Temple's inequality by Wick ordering in two dimensions

(a) A particle in two dimensions has H = −∇² + V with V = x⁴/4 + y⁴/2 − xy²/2 + y² (ħ²/2m = 1). E₀ is its lowest energy. Enclose E₀ from the mean and variance of H in a Gaussian.
(b) As in (a), with V = x⁴/4 + y⁴/2 − xy²/2 + 4x² + y².

Bounds are rounded outwards (lower ones down, upper ones up), and energy variances are rounded up. Gaps and percentages come from the rounded numbers as printed.

(a) The ground state is unchanged by every reversal of coordinates that keeps V; let E₁ be the next such level. With V₀ = x² + y²,
  V − V₀ = (1/4)(x² − y²/2 − 2)² + (7/16)(y² − 6/7)² + (1/4)(xy − y)² − 37/28
V₀'s first such excited state is the one that grows as x times its Gaussian, at 1 + 1 + 2 = 4, so E₁ ≥ 4 − 37/28 > 13/5 = ρ. If E₁ ≥ ρ, then (H − E₀)(H − ρ) ≥ 0, so a state of mean energy η < ρ and variance σ² gives Temple's bounds η − σ²/(ρ − η) ≤ E₀ ≤ η.

If a Gaussian φ² gives x the variance α, the Wick powers :x²: = x² − α, :x³: = x³ − 3αx and :x⁴: = x⁴ − 6αx² + 3α² are orthogonal, with ⟨(:xⁿ:)²⟩ = n!αⁿ. Mixed powers are their products. In them, the constant term of Hφ/φ is η and the rest gives σ².

Take φ = e^(−x²/2 − y²), with variances (1/2, 1/4). Then
  Hφ/φ = x⁴/4 + y⁴/2 − xy²/2 − x² − 3y² + 3
    = (1/4):x⁴: + (1/2):y⁴: − (1/2):xy²: − (1/4):x²: − (9/4):y²: − (1/8):x: + 65/32
  σ² = (1/4)²(3/2) + (1/2)²(3/32) + (1/2)²(1/16) + (1/4)²(1/2) + (9/4)²(1/8) + (1/8)²(1/2) ≤ 0.805
with 79% of that from :y²:. So η = 65/32 and E₀ ≥ 65/32 − 0.805/(13/5 − 65/32) = 1281/2080 > 0.61.

Take φ = e^(−x²/2 − 3y²/4), with variances (1/2, 1/3). Then
  Hφ/φ = x⁴/4 + y⁴/2 − xy²/2 − x² − 5y²/4 + 5/2
    = (1/4):x⁴: + (1/2):y⁴: − (1/2):xy²: − (1/4):x²: − (1/4):y²: − (1/6):x: + 31/16
  σ² = (1/4)²(3/2) + (1/2)²(8/27) + (1/2)²(1/9) + (1/4)²(1/2) + (1/4)²(2/9) + (1/6)²(1/2) ≤ 0.255
with 37% of that from :x⁴:. So η = 31/16 and E₀ ≥ 31/16 − 0.255/(13/5 − 31/16) = 6583/4240 > 1.55.

So 1.55 ≤ E₀ ≤ 1.94, a gap of 21% of the zero-point energy. Numerically (uncertified) E₀ ≈ 1.895. On the same scale the lower bounds 0.61 and 1.55 miss it by 68% and 18%, and the upper bounds 2.04 and 1.94 by 7.7% and 2.4%.

(b) With V₀ = 4x² + y²,
  V − V₀ = (1/4)(x² − y²)² + (1/4)(y² − 1)² + (1/2)(xy − y/2)² + 3y²/8 − 1/4
V₀'s first such excited state is the one that grows as x times its Gaussian, at 2 + 1 + 4 = 7, so E₁ ≥ 7 − 1/4 = 27/4 = ρ.

Take φ = e^(−x² − 3y²/4), with variances (1/4, 1/3). Then
  Hφ/φ = x⁴/4 + y⁴/2 − xy²/2 − 5y²/4 + 7/2
    = (1/4):x⁴: + (1/2):y⁴: − (1/2):xy²: + (3/8):x²: − (1/4):y²: − (1/6):x: + 211/64
  σ² = (1/4)²(3/32) + (1/2)²(8/27) + (1/2)²(1/18) + (3/8)²(1/8) + (1/4)²(2/9) + (1/6)²(1/4) ≤ 0.133
with 56% of that from :y⁴:. So η = 211/64 and E₀ ≥ 211/64 − 0.133/(27/4 − 211/64) > 3.258.

So 3.258 ≤ E₀ ≤ 3.297, a gap of 1.2% of the zero-point energy. Numerically (uncertified) E₀ ≈ 3.2833. On the same scale the lower bound misses it by 0.77%, and the upper by 0.42%.